A one-particle bond with moving nuclei: masses 30, 6 and 1 and charges 0.8, 0.8 and −1

In the 3D continuum (ħ = 1), three particles with masses 30, 6 and 1 and charges 0.8, 0.8 and −1 have
H = p₁²/60 + p₂²/12 + p₃²/2 + 0.64/r₁₂ − 0.8/r₁₃ − 0.8/r₂₃.
E is the bottom of the spectrum at zero total momentum.

Final and intermediate bounds are rounded outwards (lower ones down, upper ones up) unless uncertified, with their coefficients and those of P rounded in the safe direction. Gaps come from the printed bounds.

1. Trial states. Any state's mean energy bounds E from above. With R = r₁₂, take ψ² = Rⁿ exp(−r₁₃ − r₂₃ − (b − 1)R). Integrating out particle 3 leaves R the weight (3 + 3R + R²)Rⁿ⁺²e^(−bR), and a factor 1/r₁₃ replaces the bracket by 3 + 3R. Below, the integrals are in units of n!/bⁿ⁺¹. By parts, ψ = e^(−F) has ⟨pᵢ²⟩ = ⟨∇ᵢ²F⟩/2. With ⟨1/r₂₃⟩ = ⟨1/r₁₃⟩, that gives ⟨p₃²⟩ = ⟨1/r₁₃⟩ and ⟨p₁²⟩ = ⟨p₂²⟩ = ⟨2/r₁₃ + 2(b − 1)/R − n/R²⟩/4. The kinetic energy is T = 0.55⟨1/r₁₃⟩ + (2(b − 1)⟨1/R⟩ − n⟨1/R²⟩)/40, and the net attraction is V = 1.6⟨1/r₁₃⟩ − 0.64⟨1/R⟩. The best dilation gives −V²/(4T). A scan up to n = 24 suggests the last of these:
n = 0, b = 1.2: the norm is 6/1.2² + 18/1.2³ + 24/1.2⁴ ≈ 26.1574, and ⟨1/r₁₃⟩ ≈ (6/1.2² + 18/1.2³)/26.1574 ≈ 0.55752 and ⟨1/R⟩ ≈ (3/1.2 + 6/1.2² + 6/1.2³)/26.1574 ≈ 0.38761.
So T ≤ 0.31052, V ≥ 0.64396 and E ≤ −0.64396²/(4·0.31052) ≤ −0.3338.
n = 1, b = 1.6: the norm is 18/1.6² + 72/1.6³ + 120/1.6⁴ ≈ 42.919922, and ⟨1/r₁₃⟩ ≈ (18/1.6² + 72/1.6³)/42.919922 ≈ 0.5733788, ⟨1/R⟩ ≈ (6/1.6 + 18/1.6² + 24/1.6³)/42.919922 ≈ 0.3877133 and ⟨1/R²⟩ ≈ (3 + 6/1.6 + 6/1.6²)/42.919922 ≈ 0.2118771.
So T ≤ 0.32170, V ≥ 0.66926 and E ≤ −0.66926²/(4·0.32170) ≤ −0.3480.
n = 4, b = 2.8: the norm is 90/2.8² + 630/2.8³ + 1680/2.8⁴ ≈ 67.5109, and ⟨1/r₁₃⟩ ≈ (90/2.8² + 630/2.8³)/67.5109 ≈ 0.59514, ⟨1/R⟩ ≈ (15/2.8 + 90/2.8² + 210/2.8³)/67.5109 ≈ 0.39109 and ⟨1/R²⟩ ≈ (3 + 15/2.8 + 30/2.8²)/67.5109 ≈ 0.18047.
So T ≤ 0.34448, V ≥ 0.70192 and E ≤ −0.70192²/(4·0.34448) ≤ −0.3575.

2. Fixed nuclei, from below. Dropping p₁² and p₂² can only lower E (Brattsev and Epstein). With r₁ and r₂ for r₁₃ and r₂₃, in units of length 5/4, E is at least 0.64 times the least value of ε + 0.8/R, where ε is the lowest level of h = −∇²/2 − 1/r₁ − 1/r₂ with centres R apart. Put ξ = (r₁ + r₂)/R, η = (r₂ − r₁)/R, x = η² and ψ = (ξ + c)^σ·e^(−pξ)P(x), with σ = 2R/(2p) − 1. Then hψ/ψ + 2p²/R² = (GP/P − f)/(2r₁r₂), where y = 1/(ξ + c),
f = σ[2pc + σ + 1 − 2(p(c² − 1) + cσ)y + (σ − 1)(c² − 1)y²] and GP = (1 − x)(p²P − 2P′ − 4xP″) + 4xP′.
By Barta's inequality, P > 0 and GP ≥ P·max f prove that h is at least −2p²/R². P comes from the power series, and a polynomial is nonnegative on [0, 1] if its coefficients' running sums are.
R = 0.99, p = 0.849: σ = 1.98/1.698 − 1 ≈ 0.16608, and c = 0.925 gives f ≤ 0.4546 − 0.0103y + 0.0200y² ≤ 0.4547 for 0 < y ≤ 1/1.925. P = 1 + 0.13x has GP − 0.4547P = 0.006101 + 0.09379213x − 0.09370413x² ≥ 0. So R²ε ≥ −1.441602.
R = 2.4, p = 1.72: σ = 4.8/3.44 − 1 ≈ 0.39535, and c = 0.9 gives f ≤ 1.776 − 0.022y + 0.046y² ≤ 1.778 for 0 < y ≤ 1/1.9. P = 1 + 0.59x + 0.1x² has GP − 1.778P = 0.0004 + 0.078036x + 0.372584x² − 0.29584x³ ≥ 0. So R²ε ≥ −5.9168.
R = 5.4, p = 3.23: σ = 10.8/6.46 − 1 ≈ 0.67183, and c = 0.9 gives f ≤ 5.030 + 0.013y + 0.042y² ≤ 5.049 for 0 < y ≤ 1/1.9. P = 1 + 2.69x + 1.68x² + 0.48x³ has GP − 5.049P = 0.0039 + 0.029791x + 0.180451x² + 5.217x³ − 5.007792x⁴ ≥ 0. So R²ε ≥ −20.8658.

3. Between those distances. R²ε is concave, since in units of R the operator R²h is linear in R. So it lies above its chords, and for U = ε + 0.8/R:
R ≤ 0.64: the united atom gives R²ε ≥ −2R², and U ≥ −0.75.
0.64 to 0.99: R²ε ≥ 0.319 − 1.779R, so U ≥ 0.319/R² − 0.979/R ≥ −0.752, with the minimum at R ≈ 0.652.
0.99 to 2.4: R²ε ≥ 1.700 − 3.174R, so U ≥ 1.700/R² − 2.374/R ≥ −0.829, with the minimum at R ≈ 1.43.
2.4 to 5.4: R²ε ≥ 6.042 − 4.983R, so U ≥ 6.042/R² − 4.183/R ≥ −0.724, with the minimum at R ≈ 2.89.
R ≥ 5.4: ε rises with R (Lieb and Simon), so U ≥ −20.8658/5.4² ≥ −0.716.
So E ≥ −0.64·0.829 ≥ −0.5306.

Result: −0.5306 ≤ E ≤ −0.3575. The gap is 48.4% of the trial state's total binding, 0.3575. The continuum starts with the atom of particles 1 and 3, at −(30/31)·0.8²/2 = −48/155. So the system is bound by at least 0.0478, against 0.0241 from n = 0. The exact fixed-nucleus curve, which guided each R and p, would give −0.458 as the lower bound (uncertified).

Second case. Three particles with masses 30, 6 and 1 and charges 0.9, 0.9 and −1 have
H = p₁²/60 + p₂²/12 + p₃²/2 + 0.81/r₁₂ − 0.9/r₁₃ − 0.9/r₂₃.

1. Trial states. The kinetic energy is T = 0.55⟨1/r₁₃⟩ + (2(b − 1)⟨1/R⟩ − n⟨1/R²⟩)/40, and the net attraction is V = 1.8⟨1/r₁₃⟩ − 0.81⟨1/R⟩. The best dilation gives −V²/(4T). A scan up to n = 24 suggests the last of these:
n = 0, b = 1.1: the norm is 6/1.1² + 18/1.1³ + 24/1.1⁴ ≈ 34.87467, and ⟨1/r₁₃⟩ ≈ (6/1.1² + 18/1.1³)/34.87467 ≈ 0.529965 and ⟨1/R⟩ ≈ (3/1.1 + 6/1.1² + 6/1.1³)/34.87467 ≈ 0.349647.
So T ≤ 0.29323, V ≥ 0.67072 and E ≤ −0.67072²/(4·0.29323) ≤ −0.3835.
n = 1, b = 1.5: the norm is 18/1.5² + 72/1.5³ + 120/1.5⁴ ≈ 53.0370, and ⟨1/r₁₃⟩ ≈ (18/1.5² + 72/1.5³)/53.0370 ≈ 0.55307, ⟨1/R⟩ ≈ (6/1.5 + 18/1.5² + 24/1.5³)/53.0370 ≈ 0.36034 and ⟨1/R²⟩ ≈ (3 + 6/1.5 + 6/1.5²)/53.0370 ≈ 0.18226.
So T ≤ 0.30865, V ≥ 0.70365 and E ≤ −0.70365²/(4·0.30865) ≤ −0.4010.
n = 4, b = 2.6: the norm is 90/2.6² + 630/2.6³ + 1680/2.6⁴ ≈ 85.9214, and ⟨1/r₁₃⟩ ≈ (90/2.6² + 630/2.6³)/85.9214 ≈ 0.57213, ⟨1/R⟩ ≈ (15/2.6 + 90/2.6² + 210/2.6³)/85.9214 ≈ 0.36116 and ⟨1/R²⟩ ≈ (3 + 15/2.6 + 30/2.6²)/85.9214 ≈ 0.15371.
So T ≤ 0.32820, V ≥ 0.73729 and E ≤ −0.73729²/(4·0.32820) ≤ −0.4140.

2. Fixed nuclei, from below. With r₁ and r₂ for r₁₃ and r₂₃, in units of length 10/9, E is at least 0.81 times the least value of ε + 0.9/R, where ε is the lowest level of h = −∇²/2 − 1/r₁ − 1/r₂ with centres R apart.
R = 1.2, p = 0.997: σ = 2.4/1.994 − 1 ≈ 0.20361, and c = 0.92 gives f ≤ 0.6186 − 0.0139y + 0.0250y² ≤ 0.6186 for 0 < y ≤ 1/1.92. P = 1 + 0.187x has GP − 0.6186P = 0.001409 + 0.198192483x − 0.185879683x² ≥ 0. So R²ε ≥ −1.988018.
R = 2.8, p = 1.93: σ = 5.6/3.86 − 1 ≈ 0.45078, and c = 0.9 gives f ≤ 2.220 − 0.035y + 0.048y² ≤ 2.22 for 0 < y ≤ 1/1.9. P = 1 + 0.752x + 0.159x² has GP − 2.22P = 0.0009 + 0.0107848x + 0.6181543x² − 0.5922591x³ ≥ 0. So R²ε ≥ −7.4498.
R = 6.5, p = 3.75: σ = 13/7.5 − 1 ≈ 0.73333, and c = 0.9 gives f ≤ 6.222 + 0.077y + 0.038y² ≤ 6.274 for 0 < y ≤ 1/1.9. P = 1 + 3.89x + 3.29x² + 1.22x³ + 0.26x⁴ has GP − 6.274P = 0.0085 + 0.094765x + 0.12104x² − 0.083655x³ + 3.58876x⁴ − 3.65625x⁵ ≥ 0. So R²ε ≥ −28.125.

3. Between those distances. R²ε is concave, since in units of R the operator R²h is linear in R. So it lies above its chords, and for U = ε + 0.9/R:
R ≤ 0.68: the united atom gives R²ε ≥ −2R², and U ≥ −0.677.
0.68 to 1.2: R²ε ≥ 0.465 − 2.045R, so U ≥ 0.465/R² − 1.145/R ≥ −0.705, with the minimum at R ≈ 0.812.
1.2 to 2.8: R²ε ≥ 2.108 − 3.414R, so U ≥ 2.108/R² − 2.514/R ≥ −0.750, with the minimum at R ≈ 1.68.
2.8 to 6.5: R²ε ≥ 8.196 − 5.588R, so U ≥ 8.196/R² − 4.688/R ≥ −0.671, with the minimum at R ≈ 3.50.
R ≥ 6.5: ε rises with R (Lieb and Simon), so U ≥ −28.125/6.5² ≥ −0.666.
So E ≥ −0.81·0.750 = −0.6075.

Result: −0.6075 ≤ E ≤ −0.4140. The gap is 46.7% of the trial state's total binding, 0.4140. The continuum starts with the atom of particles 1 and 3, at −(30/31)·0.9²/2 = −243/620. So the system is bound by at least 0.0220, which the state with n = 0 fails to prove. The exact fixed-nucleus curve would give −0.531 as the lower bound (uncertified).